Slowest relaxation of collisions that conserve two charges

N particles react by
A + C ⇌ 2B, k = 1 forward, 1 back
A + E ⇌ B + D, k = 2 forward, 4 back
B + E ⇌ C + D, k = 2 forward, 4 back
at rates k·nn′/N, or k·n(n − 1)/N for like reactants. Bound the master equation's least nonzero decay rate Δ, over all compositions, as N → ∞.

All bounds are rounded outwards (lower ones down, upper ones up).

Write dp/dt = −Hp/N. Detailed balance holds at A:B:C:D:E = 1:1:1:1:2, so H is similar to a sum of positive terms hᵢⱼ, one for each pair of particles. It conserves n(B) + 2n(C) − n(D) and n(B) + 2n(C) + n(E). Two particles: H = [[1,−2], [−1,2]] on AC,BB; H = [[2,−4], [−2,4]] on AE,BD; H = [[2,−4], [−2,4]] on BE,CD; and H = 0 on any other pair. So a pair term has norm 6.

Upper bounds. The fractions obey a′ = −ac − 2ae + b² + 4bd, b′ = 2ac + 2ae − 2b² − 4bd − 2be + 4cd, c′ = −ac + b² + 2be − 4cd, d′ = 2ae − 4bd + 2be − 4cd, e′ = −2ae + 4bd − 2be + 4cd. Near an equilibrium, linear observables are eigenfunctions up to an error of order 1/√N, so each nonzero eigenvalue x of the linearized dynamics is at least Δ. Among the species present, its matrix is minus the Jacobian. For absent species it is instead minus the rate matrix of one such particle in that background, which counts as lost when a reaction leaves two of them. A search for equilibria with low x gave these examples. By composition A:B:C:D:E,
1:0:0:0:0 has [[0,0,0,0,0], [0,0,0,0,0], [0,0,1,0,0], [0,0,0,0,0], [0,0,0,0,2]], x³(x − 1)(x − 2) = 0, so Δ ≤ 1.
0:0:1:0:0 has [[1,0,0,0,0], [0,0,0,0,0], [0,0,0,0,0], [0,0,0,4,0], [0,0,0,0,0]], x³(x − 1)(x − 4) = 0, so Δ ≤ 1.
0:0:3:0:1 has [[5,0,0,0,0], [0,2,0,−12,0], [0,0,0,0,0], [0,−2,0,12,0], [0,0,0,0,0]]/4, x³(4x − 5)(2x − 7) = 0, so Δ ≤ 5/4.
0:0:0:1:4 has [[8,−4,0,0,0], [−8,12,−4,0,0], [0,−8,4,0,0], [0,0,0,0,0], [0,0,0,0,0]]/5, x³(25x² − 120x + 112) = 0, so Δ ≤ (12 − 4√2)/5 ≤ 1.269.
36:6:1:0:0 has [[1,−12,36,0,0], [−2,24,−72,0,0], [1,−12,36,0,0], [0,0,0,28,−84], [0,0,0,−28,84]]/43, x³(43x − 61)(43x − 112) = 0, so Δ ≤ 61/43.
4:96:2304:1:48 has [[2400,−196,4,−384,8], [−4704,484,−12,−8832,184], [2304,−288,8,9216,−192], [−96,−92,4,9600,−200], [96,92,−4,−9600,200]]/2453, x³(6017209x² − 31133476x + 27686880) = 0, so Δ ≤ 1.141.

Lower bounds. H² sums products of pair terms that coincide (≥ 0), share one particle (T) or are disjoint (R ≥ 0). If T + tR ≥ κH for n particles and some fixed t, averaging over the n-subsets of N particles gives T + tR(n − 3)/(N − 3) ≥ κH(N − 2)/(n − 2). For large N the left side is at most H², so Δ ≥ κ/(n − 2). For n = 3, κ is the least generalized eigenvalue away from the zero mode. On the classes of connected states on which H acts, leaving out repeated spectra:
AAC,ABB: H = [[2,−2], [−2,2]], T = [[2,−2], [−2,2]], κ = 1
AAE,ABD: H = [[4,−4], [−4,4]], T = [[8,−8], [−8,8]], κ = 2
ABC,BBB: H = [[1,−6], [−1,6]], T = [[4,−24], [−4,24]], κ = 4
ABE,ACD,BBD: H = [[4,−4,−8], [−2,5,−2], [−2,−1,10]], T = [[16,−4,−56], [−2,8,−8], [−14,−4,64]], κ² − 8κ + 10 = 0, κ = 4 − √6
ACE,BBE,BCD: H = [[3,−2,−4], [−1,6,−4], [−2,−4,8]], T = [[4,4,−12], [2,24,−28], [−6,−28,40]], (κ − 1)(2κ − 11) = 0, κ = 1
AEE,BDE,CDD: H = [[4,−4,0], [−4,6,−8], [0,−2,8]], T = [[8,−16,32], [−16,32,−64], [8,−16,32]], κ(κ − 6) = 0, κ = 0
That proves nothing.
For n = 4, t = 1, κ is the least generalized eigenvalue away from the zero mode. On the worst classes of connected states on which H acts, leaving out repeated spectra:
AAAC,AABB: H = [[3,−2], [−3,2]], T + R = [[6,−4], [−6,4]], κ = 2
AAAE,AABD: H = [[6,−4], [−6,4]], T + R = [[24,−16], [−24,16]], κ = 4
AABC,ABBB: H = [[2,−6], [−2,6]], T + R = [[10,−30], [−10,30]], κ = 5
AABE,AACD,ABBD: H = [[6,−4,−8], [−2,6,−2], [−4,−2,10]], T + R = [[40,−8,−72], [−4,18,−10], [−36,−10,82]], 7κ² − 79κ + 172 = 0, κ = (79 − 5√57)/14
AACC,ABBC,BBBB: H = [[4,−2,0], [−4,3,−12], [0,−1,12]], T + R = [[12,−8,24], [−16,20,−144], [4,−12,120]], κ² − 13κ + 28 = 0, κ = (13 − √57)/2
AACE,ABBE,ABCD,BBBD: H = [[6,−2,−4,0], [−2,8,−4,−12], [−4,−4,9,−6], [0,−2,−1,18]], T + R = [[26,−6,−28,48], [−6,66,−24,−216], [−28,−24,68,−96], [8,−36,−16,264]], 3κ³ − 77κ² + 552κ − 1096 = 0, κ = 3.337
AAEE,ABDE,ACDD,BBDD: H = [[8,−4,0,0], [−8,8,−8,−16], [0,−2,9,−2], [0,−2,−1,18]], T + R = [[48,−40,32,64], [−80,96,−72,−304], [16,−18,48,−16], [16,−38,−8,256]], 5κ³ − 128κ² + 888κ − 1512 = 0, κ = 2.541
ABEE,ACDE,BBDE,BCDD: H = [[8,−4,−8,0], [−4,7,−2,−8], [−4,−1,14,−8], [0,−2,−4,16]], T + R = [[64,−28,−120,96], [−28,44,28,−120], [−60,14,184,−184], [24,−30,−92,208]], 4κ³ − 111κ² + 863κ − 1970 = 0, κ = 4.251
ACCE,BBCE,BCCD: H = [[4,−2,−4], [−2,6,−8], [−2,−4,12]], T + R = [[10,2,−24], [2,42,−88], [−12,−44,112]], 5κ² − 59κ + 104 = 0, κ = (59 − √1401)/10
ACEE,BBEE,BCDE,CCDD: H = [[5,−2,−4,0], [−1,10,−4,0], [−4,−8,10,−16], [0,0,−2,16]], T + R = [[16,8,−28,64], [4,80,−52,64], [−28,−104,120,−320], [8,16,−40,192]], κ³ − 24κ² + 154κ − 248 = 0, κ = 2.451
ADEE,BDDE,CDDD: H = [[4,−8,0], [−4,10,−12], [0,−2,12]], T + R = [[24,−64,96], [−32,96,−192], [8,−32,96]], κ² − 14κ + 32 = 0, κ = 7 − √17
AEEE,BDEE,CDDE: H = [[6,−4,0], [−6,8,−8], [0,−4,8]], T + R = [[24,−32,32], [−48,72,−80], [24,−40,48]], κ² − 10κ + 8 = 0, κ = 5 − √17
So Δ ≥ 0.438.

Lower bounds on Δ as n grows. Knabe's version uses only the n-particle gap ε and the pair term's norm, and the other columns are κ/(n − 2):
n | largest matrix | gap ε of H ≥ | Knabe (ε − 6)/(n − 2) | t = 0 | t = 1 | t = 100 | seconds
3 | 3 | 4 | none | none | none | none | 0.03
4 | 4 | 5 | none | 0.438 | 0.438 | 0.438 | 0.1
5 | 6 | 6 | none | 2/3 | 2/3 | 2/3 | 0.2
7 | 9 | 8 | 2/5 | 0.919 | 0.919 | 0.919 | 0.5
10 | 16 | 11 | 5/8 | 1 | 1 | 1 | 1
15 | 31 | 16 | 10/13 | 1 | 1 | 1 | 3

So Δ = 1 exactly. A worst state (uncertified) at n = 15, t = 100 has mean composition 92:2:6:≈0:≈0%, against 100:0:0:0:0% for the nearest tied best equilibrium above.